Bosons with frustrated hopping on the maple-leaf lattice at filling 1/4

Each site of the infinite maple-leaf lattice (the 3.3.3.3.6 tiling, whose bonds form disjoint hexagons, disjoint triangles and dimers) holds any number of bosons, n = b†b. A site has 2 hexagon bonds, 2 triangle bonds and 1 dimer bond.
H = Σ_hexagon K_ij + ½ Σ_triangle K_ij + ½ Σ_dimer K_ij + Σ u_i, with K_ij = b_i†b_j + h.c. and u = 4n(n − 1).
Bound e, the lowest energy per site at mean density ⟨n⟩ = 1/4.

Bounds and percentage ranges are rounded outwards (lower ends down, upper ends up). Gaps and other percentages come from the printed numbers.

Anderson's bound writes H as a sum of overlapping cluster Hamiltonians h, each at least its lowest level. A chemical potential handles the density: replacing u by v = u + 3.5n shifts e by 0.875. Each h conserves N = Σ n, so small N can be diagonalized (levels at or near the minimum are rounded down, to certified floors). For the tail of large N, h is bounded by a sum of one-site floors, since ±K_ij ≤ n_i + n_j.
A hexagon bond has h = K₁₂ + (2/7)(v₁ + v₂). On |0, 2⟩, |1, 1⟩, |2, 0⟩ it is [30/7, √2, 0; √2, 2, √2; 0, √2, 30/7]. For N = 0…2 the lowest levels are 0, −0.0001, 0.839. For whole n the floor is (8/7)n² − (8/7)n ≥ 0 on each end, so h ≥ 0 for all N.
A triangle bond has 1/2 times the h of a hexagon bond.
A dimer bond has 1/2 times the h of a hexagon bond.
So e ≥ −0.875 − 0.0001 − 0.0001 + 1/2 × (−0.0001) ≥ −0.876.

For the star of bonds around a site, let h be 0.52u + 1.46n at the centre, plus the mean of 0.24u + 0.8n + K over its 2 hexagon neighbours, plus the mean of 0.16u + 0.35n + 0.5K over its 2 triangle neighbours, plus 0.08u + 0.18n + 0.25K for its dimer neighbour. For N = 0…7 the lowest levels are 0, −0.1228, −0.1229, −0.035, 0.143, 0.438, 0.901, 1.518. For whole n the floor is 2.08n² − 2.37n ≥ 0.6n − 0.89 on the centre, 0.48n² − 0.58n ≥ 0.6n − 0.7 on each of 2 tips, 0.32n² − 0.395n ≥ 0.6n − 0.71 on each of 2 tips and 0.32n² − 0.39n ≥ 0.6n − 0.7 on one tip, so h ≥ 0.6N − 4.41, which is at least 0.39 from N = 8 on. The stars add up to H with u replaced by u + 2.79n, so e ≥ −0.6975 − 0.1229 ≥ −0.821.

Trial states bound e from above. The best Gutzwiller product of one-site states that was found has probabilities P(0), P(1), … ≈ 0.715, 0.279, 0.006, <0.001, … with |⟨b⟩| = 0.51 on 4 of 12 sites, and 0.818, 0.180, 0.002, <0.001, … with |⟨b⟩| = 0.41 on 4 of 12 sites, and 0.730, 0.265, 0.005, <0.001, … with |⟨b⟩| = 0.49 on 4 of 12 sites; its phases are optimized over a 12-site cell. From its unrounded amplitudes, on-site energy 0.0354 and hopping −0.494 give e ≤ −0.458. Products of clusters of 2 sites, holding 1/2 of the hexagon bonds, give −0.469. Those of 3 sites, holding 2/3 of the hexagon bonds, give −0.476. Those of 4 sites, holding 2/3 of the hexagon bonds, 1/6 of the triangle bonds and 1/6 of the dimer bonds, give −0.476.

In the table, a cluster's bonds first have equal weights within a class, each with its share of its ends. Then each u, n and bond gets its own weight. The chemical potential is optimized for every entry. Sectors up to the listed N (lower for a row's smaller clusters) are certified one by one. A star's rim is the bonds among its tips. Gaps from the reweighted bounds to −0.476 are relative to T = 0.500, the size of the hopping energy in the cluster product.
clusters | sites | N ≤ | states in the largest sector | e ≥ (equal) | e ≥ (reweighted) | gap | seconds
bonds | 2, 2, 2 | 24 | 25 | −0.876 | −0.876 | 80% | 0.6
pairs of adjacent bonds of one class + dimer bonds | 3, 3, 2 | 4 | 15 | −0.876 | −0.876 | 80% | 0.1
triangles | 3, 3 | 4 | 15 | −0.755 | −0.576 | 20% | 0.1
two triangles on one bond | 4, 4 | 5 | 56 | −0.682 | −0.576 | 20% | 0.2
stars | 6 | 7 | 792 | −0.823 | −0.821 | 69% | 0.8
stars with their rims | 6 | 8 | 1287 | −0.628 | −0.560 | 17% | 4

Once averaged over the lattice's symmetries, a state has the same ⟨n⟩, ⟨u⟩ and ⟨K⟩ throughout each class, and reweighting exploits that. The optimum of the equally weighted stars with their rims has these uncertified averages:
part | averages | its best share of the class's u or K
α: 1 site of degree 5 | ⟨n⟩ = 0.23, ⟨u⟩ = 0.002 | 0.19
β: 1 site of degree 2 | ⟨n⟩ = 0.32, ⟨u⟩ = 0.020 | 0.19
γ: 1 site of degree 3 | ⟨n⟩ = 0.09, ⟨u⟩ = 0.001 | 0.16
δ: 1 site of degree 3 | ⟨n⟩ = 0.24, ⟨u⟩ = 0.003 | 0.05
ε: 1 site of degree 3 | ⟨n⟩ = 0.32, ⟨u⟩ = 0.015 | 0.30
ζ: 1 site of degree 2 | ⟨n⟩ = 0.29, ⟨u⟩ = 0.011 | 0.11
1 hexagon bond α–β | ⟨K⟩ = −0.53 | 0.33
1 triangle bond α–γ | ⟨K⟩ = 0.21 | 0.31
1 dimer bond α–δ | ⟨K⟩ = 0.32 | 0.69
1 triangle bond α–ε | ⟨K⟩ = −0.39 | 0.35
1 hexagon bond α–ζ | ⟨K⟩ = −0.51 | 0.29
1 triangle bond β–δ | ⟨K⟩ = −0.43 | 0.21
1 triangle bond γ–ε | ⟨K⟩ = −0.33 | 0.13
1 dimer bond γ–ζ | ⟨K⟩ = −0.25 | 0.31
1 hexagon bond δ–ε | ⟨K⟩ = −0.54 | 0.38
After reweighting, ⟨u⟩ = 0.003 on sites, ⟨K⟩ = −0.49 on hexagon bonds, ⟨K⟩ = −0.21 on triangle bonds and ⟨K⟩ = 0.12 on dimer bonds. Leaving the weights of n, of u or of the bonds unoptimized gives −0.588, −0.561 or −0.603. With all weights free, also making equivalent sites agree on every P(n) up to n = 4 adds nothing visible. At the reweighted optimum (−0.560) the 6-site cluster has N = 1 and 2 with weights 0.50 and 0.50, and P(n) ≈ 0.751, 0.249, <0.001, … on a site of degree 5, against 0.753, 0.244, 0.003, <0.001, … in the cluster product. Thus −0.560 ≤ e ≤ −0.476, and the Gutzwiller bound is too high by 3.6% to 21% of T.

With the hopping scaled by s, using reweighted stars with their rims:
s | e ≥ | Gutzwiller e ≤ | its largest |⟨b⟩|
1/4 | −0.140 | −0.106 | 0.47
1/2 | −0.279 | −0.219 | 0.48
3/4 | −0.419 | −0.336 | 0.50
5/4 | −0.701 | −0.583 | 0.51
3/2 | −0.841 | −0.710 | 0.52
2 | −1.124 (limited by the tail) | −0.970 | 0.53
As e is concave in s, the true hopping energy at s = 1 is at least (−1.124 + 0.476)/1 = −0.648 and at most (−0.476 + 0.14)/0.75 = −0.448.